Power iteration with two-sided bounds for hard-core bosons on a graph of five sites and six bonds

The bonds ⟨ij⟩ are 1–2, 1–3, 2–3, 2–4, 3–4, 4–5. N bosons, at most one to a site, have H = Σ [V nᵢnⱼ − t(bᵢ†bⱼ + bⱼ†bᵢ)]. Enclose the lowest eigenvalue E₀ for
  (a) N = 3; t = 2; V = −1
  (b) N = 3; t = 1; V = −1
  (c) N = 3; t = 1; V = 4

Bounds are rounded outwards (lower ones down, upper ones up). Percentages come from the rounded numbers as printed.

(a) No off-diagonal element is positive, so by Perron–Frobenius some ground state is nonnegative and has every symmetry. Up to the site permutation (2 3), the amplitudes (with their weights) are ψ₁ on 11100 (1), ψ₂ on 11010 (2), ψ₃ on 11001 (2), ψ₄ on 10011 (1), ψ₅ on 01110 (1), ψ₆ on 01101 (1), ψ₇ on 01011 (2). The weight w counts the configurations that share an amplitude. H is symmetric for the squared norm Σ wψ², and ⟨H⟩ = Σ wψ(Hψ)/Σ wψ². On the amplitudes, H acts as
  (Hψ)₁ = −3ψ₁ − 4ψ₂
  (Hψ)₂ = −2ψ₁ − 4ψ₂ − 2ψ₃ − 2ψ₅
  (Hψ)₃ = −2ψ₂ − 3ψ₃ − 2ψ₄ − 2ψ₆
  (Hψ)₄ = −4ψ₃ − ψ₄ − 4ψ₇
  (Hψ)₅ = −4ψ₂ − 3ψ₅ − 2ψ₆
  (Hψ)₆ = −4ψ₃ − 2ψ₅ − ψ₆ − 4ψ₇
  (Hψ)₇ = −2ψ₄ − 2ψ₆ − 4ψ₇

For any positive ψ, E₀ lies between the least and the greatest ratio Hψ/ψ (Collatz–Wielandt), taken entry by entry. A well-chosen constant minus H amplifies the ground state. Apply −H repeatedly, removing common factors. Each row gives valid bounds, rounded outwards, with the first entry that sets each, and the best are kept:
ψ | Hψ | least ratio | greatest ratio
(1, 1, 1, 1, 1, 1, 1) | (−7, −10, −9, −9, −9, −11, −8) | −11.0000 (ψ₆) | −7.0000 (ψ₁)
(7, 10, 9, 9, 9, 11, 8) | (−61, −90, −87, −77, −89, −97, −72) | −9.8889 (ψ₅) | −8.5555 (ψ₄)
(61, 90, 87, 77, 89, 97, 72) | (−543, −834, −789, −713, −821, −911, −636) | −9.3918 (ψ₆) | −8.8333 (ψ₇)
(543, 834, 789, 713, 821, 911, 636) | (−4965, −7642, −7283, −6413, −7621, −8253, −5792) | −9.2826 (ψ₅) | −8.9943 (ψ₄)
The last ψ has ⟨H⟩ = −52650642/5752326 ≤ −9.1529.

Hence −9.2826 ≤ E₀ ≤ −9.1529, a gap of 2.1% of the trial energy's depth below the best unsymmetrized configuration (at −3). Numerically (uncertified) E₀ ≈ −9.1543, so the lower bound has 99% of the slack.

(b) Now
  (Hψ)₁ = −3ψ₁ − 2ψ₂
  (Hψ)₂ = −ψ₁ − 3ψ₂ − ψ₃ − ψ₅
  (Hψ)₃ = −ψ₂ − 2ψ₃ − ψ₄ − ψ₆
  (Hψ)₄ = −2ψ₃ − ψ₄ − 2ψ₇
  (Hψ)₅ = −2ψ₂ − 3ψ₅ − ψ₆
  (Hψ)₆ = −2ψ₃ − ψ₅ − ψ₆ − 2ψ₇
  (Hψ)₇ = −ψ₄ − ψ₆ − 3ψ₇

Apply −1 − H repeatedly:
ψ | Hψ | least ratio | greatest ratio
(1, 1, 1, 1, 1, 1, 1) | (−5, −6, −5, −5, −6, −6, −5) | −6.0000 (ψ₂) | −5.0000 (ψ₁)
(4, 5, 4, 4, 5, 5, 4) | (−22, −28, −22, −20, −30, −26, −21) | −6.0000 (ψ₅) | −5.0000 (ψ₄)
(18, 23, 18, 16, 25, 21, 17) | (−100, −130, −96, −86, −142, −116, −88) | −5.6800 (ψ₅) | −5.1764 (ψ₇)
(82, 107, 78, 70, 117, 95, 71) | (−460, −598, −428, −368, −660, −510, −378) | −5.6411 (ψ₅) | −5.2571 (ψ₄)
(378, 491, 350, 298, 543, 415, 307) | (−2116, −2744, −1904, −1612, −3026, −2272, −1634) | −5.5979 (ψ₁) | −5.3224 (ψ₇)
The last ψ has ⟨H⟩ = −8896906/1614422 ≤ −5.5108.

Hence −5.5979 ≤ E₀ ≤ −5.5108, a gap of 3.5% of the trial energy's depth below the best unsymmetrized configuration (at −3). Numerically E₀ ≈ −5.5187, so the lower bound has 91% of the slack.

(c) Now
  (Hψ)₁ = 12ψ₁ − 2ψ₂
  (Hψ)₂ = −ψ₁ + 7ψ₂ − ψ₃ − ψ₅
  (Hψ)₃ = −ψ₂ + 3ψ₃ − ψ₄ − ψ₆
  (Hψ)₄ = −2ψ₃ + 4ψ₄ − 2ψ₇
  (Hψ)₅ = −2ψ₂ + 12ψ₅ − ψ₆
  (Hψ)₆ = −2ψ₃ − ψ₅ + 4ψ₆ − 2ψ₇
  (Hψ)₇ = −ψ₄ − ψ₆ + 7ψ₇

Apply 11 − H repeatedly:
ψ | Hψ | least ratio | greatest ratio
(1, 1, 1, 1, 1, 1, 1) | (10, 4, 0, 0, 9, −1, 5) | −1.0000 (ψ₆) | 10.0000 (ψ₁)
(1, 7, 11, 11, 2, 12, 6) | (−2, 35, 3, 10, −2, 12, 19) | −2.0000 (ψ₁) | 5.0000 (ψ₂)
(13, 42, 118, 111, 24, 120, 47) | (72, 139, 81, 114, 84, 126, 98) | 0.6864 (ψ₃) | 5.5385 (ψ₁)
The last ψ has ⟨H⟩ = (936 + 11676 + 19116 + 12654 + 2016 + 15120 + 9212)/(169 + 3528 + 27848 + 12321 + 576 + 14400 + 4418) = 7073/6326 ≤ 1.1181.

Hence 0.6864 ≤ E₀ ≤ 1.1181, a gap of 15% of the trial energy's depth below the best unsymmetrized configuration (at 4). Numerically E₀ ≈ 1.0227, so the lower bound has 78% of the slack.